Stretching zero-point energy of 1-propanethiol

Consider the 8 bonds to hydrogen of 1-propanethiol (SMILES CCCS), with the dihedrals S–C–C–C near 175° and C–C–S–H near 65°, leaving out all other motion: 1 is C–H (1.102 Å, a = 1.97 Å⁻¹); 2 is C–H (1.103 Å, a = 1.95 Å⁻¹); 3 is C–H (1.105 Å, a = 1.96 Å⁻¹); 4 is C–H (1.103 Å, a = 1.95 Å⁻¹); 5 is C–H (1.103 Å, a = 1.94 Å⁻¹); 6 is C–H (1.102 Å, a = 1.94 Å⁻¹); 7 is C–H (1.103 Å, a = 1.94 Å⁻¹); 8 is S–H (1.354 Å, a = 1.75 Å⁻¹). With Δrᵢ a bond's extension and aᵢ its Morse parameter, let xᵢ = aᵢΔrᵢ ∈ ℝ, pᵢ = −i∂/∂xᵢ and yᵢ = 1 − exp(−xᵢ). Wilson's kinetic matrix and B3LYP/def2-SVP force constants, rounded and without couplings under 0.4%, give symmetric matrices g and f. In cm⁻¹, H = p·gp + y·fy, with

p·gp = 70.4p₁² + 68.9(p₂² + p₄²) + 69.7p₃² + 68.2(p₅² + p₆² + p₇²) + 52.8p₈² − 3.1p₁p₂ − 3p₃p₄ − 3.2(p₅p₆ + p₅p₇ + p₆p₇),
y·fy = 33800y₁² + 34600y₂² + 33600(y₃² + y₈²) + 34400y₄² + 34900y₅² + 35300y₆² + 35000y₇² + 400y₁y₂ − 300y₂y₈ + 510y₃y₄ + 360(y₅y₆ + y₆y₇) + 370y₅y₇.

Bound its lowest eigenvalue E. All claims are about this model, not about experiment.

Bounds, including any figure marked "at least", are rounded outwards (lower ones down, upper ones up); within lower bounds, ε and d·η/2 are rounded up, and the bonds' energies down. The percentages below come from the printed numbers.

Uncoupled, each bond would be a Morse oscillator with energy √(gᵢᵢfᵢᵢ) − gᵢᵢ/4, in all 1524.9693 + 1526.7763 + 1512.9083 + 1522.3074 + 1525.7332 + 1534.5492 + 1527.9419 + 1318.7459 = 11993.9315. Since |2gᵢⱼpᵢpⱼ| ≤ ε(gᵢᵢpᵢ² + gⱼⱼpⱼ²) for ε = |gᵢⱼ|/√(gᵢᵢgⱼⱼ), and likewise for f, paying for the cross terms leaves the shares (0.977, 0.977, 0.978, 0.978, 0.952, 0.952, 0.952, 1) of the gᵢᵢ and (0.994, 0.989, 0.992, 0.992, 0.988, 0.988, 0.988, 0.995) of the fᵢᵢ. So E ≥ 1502.95 + 1500.89 + 1490.29 + 1499.55 + 1480.01 + 1488.56 + 1482.15 + 1315.41 = 11759.81, and with one quantum in bond 8 the next level is at least 14311.43.

Completing a square with any vector field F(x) gives p·gp ≥ div F − F·g⁻¹F. Take F = N(y − η) for a matrix N with diagonal d, so that div F = Σdᵢ(1 − yᵢ), and put η = f⁻¹d/2. What remains is a quadratic form, and

E ≥ tr N − d·η/2 whenever f − Nᵀg⁻¹N ⪰ 0.

For N = diag(1529.8, 1528, 1519.3, 1528.5, 1513.9, 1522.6, 1516.1, 1328.8) that matrix has the pivots 541, 143, 467, 1.18, 1260, 950, 1.38, 0.866, and E ≥ 11987 − 129.90. The choice N = √(gf) makes the matrix vanish. Its trace is half the sum of the harmonic frequencies 2663.8, 3034.5, 3046.0, 3060.9, 3093.1, 3111.7, 3115.4, 3126.9, which before their rounding is at least 12126.158. It has d = (1542.42, 1543.85, 1530.17, 1539.37, 1542.46, 1551.28, 1544.67, 1331.94) and η = (0.0227, 0.0223, 0.0226, 0.0222, 0.0219, 0.0217, 0.0218, 0.0199), whose unrounded values give d·η/2 ≤ 132.938.

From above, take the product of exp(−bᵢ(1 − mᵢ)xᵢ + bᵢyᵢ), with b = (21.91, 22.41, 21.96, 22.34, 22.62, 22.75, 22.65, 25.23) and means ⟨y⟩ = m = (0.0227, 0.0223, 0.0226, 0.0222, 0.0219, 0.0218, 0.0218, 0.0199). Its energy is 5930.73 (kinetic) + 5931.02 (variances) + 133.04 (m·fm). Ritz's method multiplies it by polynomials in y. Each distance below is to the best opposite bound, 11993.232969 or 11993.232971, relative to the anharmonic correction 132.938.

method | bound | distance | time
N diagonal | ≥ 11857.10 | 102% | 30 ms
N on bonds that meet (18 entries) | ≥ 11987.0 | 4.7% | 30 ms
N full (64 entries) | ≥ 11993.220 | 0.0098% | 10 ms
degree 0 (1 function) | ≤ 11994.8 | 1.2% | 40 ms
degree 2 (45 functions) | ≤ 11993.257 | 0.018% | 60 ms
degree 4 (495 functions) | ≤ 11993.233008 | 2.9×10⁻⁵% | 70 ms
degree 6 (3003 functions) | ≤ 11993.232971 | 1.5×10⁻⁶% | 100 ms

Temple's inequality, with the variance 0.002367 at degree 6 and the next level's bound 14311.43, gives E ≥ 11993.232969. That beats the full N. So 11993.232969 ≤ E ≤ 11993.232971 for 1-propanethiol, and the uncoupled value is too high by at least 0.69.

Forcing some entries of N to zero, and maximizing its trace again, shows what the 5 kinds of pair with the largest |NᵢⱼNⱼᵢ| are worth; the loss is the fall in the lower bound. Couplings are relative to the geometric mean of the diagonal, and the correlation of the y's is the Ritz state's.

pairs | bonds | in g | in f | correlation | loss
(6,7) | C–H, C–H | −0.023 | 0.005 | −0.014 | 28
(5,6) | C–H, C–H | −0.023 | 0.005 | −0.014 | 28
(5,7) | C–H, C–H | −0.023 | 0.005 | −0.014 | 28
(1,2) | C–H, C–H | −0.022 | 0.006 | −0.014 | 25
(3,4) | C–H, C–H | −0.022 | 0.008 | −0.014 | 21

For other masses, recalculate the full N, and the Ritz value at degree 6 with b and m adapted to the new g. A deuteron on bond 1 makes g₁₁ = 37.97 and 11591.450 ≤ E ≤ 11591.463. A deuteron on bond 2 makes g₂₂ = 37.12 and 11590.318 ≤ E ≤ 11590.331. A deuteron on bond 3 makes g₃₃ = 37.6 and 11594.720 ≤ E ≤ 11594.733. A deuteron on bond 4 makes g₄₄ = 37.12 and 11591.459 ≤ E ≤ 11591.473. A deuteron on bond 5 makes g₅₅ = 36.75 and 11590.443 ≤ E ≤ 11590.457. A deuteron on bond 6 makes g₆₆ = 36.75 and 11588.100 ≤ E ≤ 11588.114. A deuteron on bond 7 makes g₇₇ = 36.75 and 11589.856 ≤ E ≤ 11589.870. A deuteron on bond 8 makes g₈₈ = 27.21 and 11623.878 ≤ E ≤ 11623.891. In this model deuterium therefore prefers bond 6 (C–H), by at least 1.7 cm⁻¹.

Gaps and ratios use the printed bounds unless stated. Intermediate decimals and uncertified values are each rounded from full precision. The final lower bound is from Temple's inequality.